A spin glass with unequal bonds on the triangular lattice, repeating every 12 sites

The infinite triangular lattice consists of the integer points (x, y), with metric R² = x² + xy + y². Spins σ = ±1 have H = −Σ J σσ′, with bonds on the pairs at R² = 1. The couplings have periods (4,0) and (0,3). Counting x from 0 along each row, the rows y = 0 to 2 of a cell are abcd, efgh, ijkl. Two letters name a bond, which may cross into the next cell. Unless listed, J = 1.

Sample 1: J = −1 on ad, ae, ah, bc, bf, bj, cf, cg, ck, dl, hl, ij, jk, kl; J = −2 on ab, fg, gj; J = 2 on be, ef, ei, fi, hk, il; J = −3 on cd, gk.
Sample 2: J = −1 on ab, ad, aj, bc, ck, di, dl, ef, eh, fi, fj, hk; J = −2 on cd; J = 2 on ae, bk, cg, gk, hl; J = −3 on cf, gh, gj; J = 3 on ai, be, dh, ei, fg, jk.
Sample 3: J = −1 on ai, cf, gk; J = −2 on ck, ef; J = 2 on be, bk, dl, eh, fg, fi, hk; J = −3 on ad, ij, kl; J = 3 on bf, bj, dg, fj, hl, il, jk.
Sample 4: J = −1 on aj, ck, kl; J = −2 on gh; J = 2 on cf, cl, dh, eh, ei, il; J = −3 on dl; J = 3 on ae, bc, cg, ef.

Bound each sample's ground-state energy per cell, E₀, over all configurations of the infinite lattice.

Per cell, E = −S + 2W, where S is the sum of the strengths |J|, and W is that sum over the broken (positive) terms. A loop with a negative product of J is frustrated: it must break a bond. If such loops are weighted so that those through each term add to at most its strength, their total weight is at most W. Those tried here repeat no letter, and loops must close in the infinite lattice.

Sample 1 has S = 49. Its shortest candidates have 3 terms (adi, aij, bcf, bef, cfg, dil, ehl, fij, ghk, gjk), and the best weights give W ≥ 7. Breaking bf, cg, di, eh, gh, ij, jk in every cell would pay for these, but gives aelh no break. Allowing up to 4, 5 terms (28, 64 candidates) gives 17/2, 10.
The certificate puts weight 1 on adi, bef, fij, gjk, ghk, bjgk, cdgf, ehkl, aeilh, bcgfe. So E₀ ≥ −49 + 2·10 = −29.
Setting σ = −1 only on b, d, g, h, k breaks ae, be, cf, di, eh, gk, ij, so W = 10 and E₀ = −29. The shortest loops proved 70% of W. A ground state can break terms with spare strength only at zero density, and here these are ab, aj, cd, ck, cl, dh, dl, ei, fi, il.

Sample 2 has S = 60. Its shortest candidates have 3 terms (abe, adh, aeh, aij, bef, cdg, cfg, ckl, dgh, ehl, gjk, hkl), and the best weights give W ≥ 11. Breaking ab, ah, aj, bf, cg, dg, eh, gk, kl in every cell would pay for these, but gives bcfe no break. Allowing up to 4, 5 terms (30, 68 candidates) gives 13, 14.
The certificate puts weight 2 on cfg, gjk; 1 on aij, abe, ckl, dgh, ahdi, beif, bcfe, ehli, ghkj, adhle. So E₀ ≥ −60 + 2·14 = −32.
Setting σ = +1 only on d, f, g breaks ab, aj, bc, bf, cg, ck, dh, eh, gk, hk, so W = 14 and E₀ = −32. The shortest loops proved 79% of W. Strength is spare on ai, bj, bk, cd, dl, ei, fg, fj, gh.

Sample 3 has S = 65. Its shortest candidates have 3 terms (adh, bcf, bck, bef, cfg, efi, fij, ghk, gjk, hkl), and the best weights give W ≥ 10. Breaking ah, bc, be, cg, fi, gj, hk in every cell would pay for these, but gives abfe no break. Allowing up to 4, 5 terms (26, 60 candidates) gives 11, 12.
The certificate puts weight 2 on bef, fij, hkl; 1 on adh, bck, gjk, cdgf, adghe, bfgck. So E₀ ≥ −65 + 2·12 = −41.
Setting σ = −1 only on a, b, f, j, k breaks ae, ah, bc, be, fg, fi, gj, hk, so W = 12 and E₀ = −41. The shortest loops proved 83% of W. Strength is spare on ab, ad, ai, aj, bj, cl, dg, di, dl, eh, ei, el, fj, hl, ij, il, jk, kl.

Sample 4 has S = 53. Its shortest candidates have 3 terms (abj, aij, bck, cdl, dgh, dil, ghk, hkl), and the best weights give W ≥ 6. Breaking aj, bk, cd, dg, di, hk in every cell would pay for these, but gives adli no break. Allowing up to 4 terms (24 candidates) gives 7.
The certificate puts weight 1 on abj, bck, cdl, dil, dgh, ghk, adli. So E₀ ≥ −53 + 2·7 = −39.
Setting σ = +1 only on d, h, l, and reversing all spins with each step of (4,0) or (0,3), breaks ai, bj, bk, cd, dg, di, hk, so W = 7 and E₀ = −39. The shortest loops proved 86% of W. Strength is spare on ae, ah, bc, be, bf, cf, cg, cl, dh, ef, eh, ei, el, fg, fi, fj, gj, hl, ij, jk, kl.

All this took 0.3 s, with the cell's loops already listed.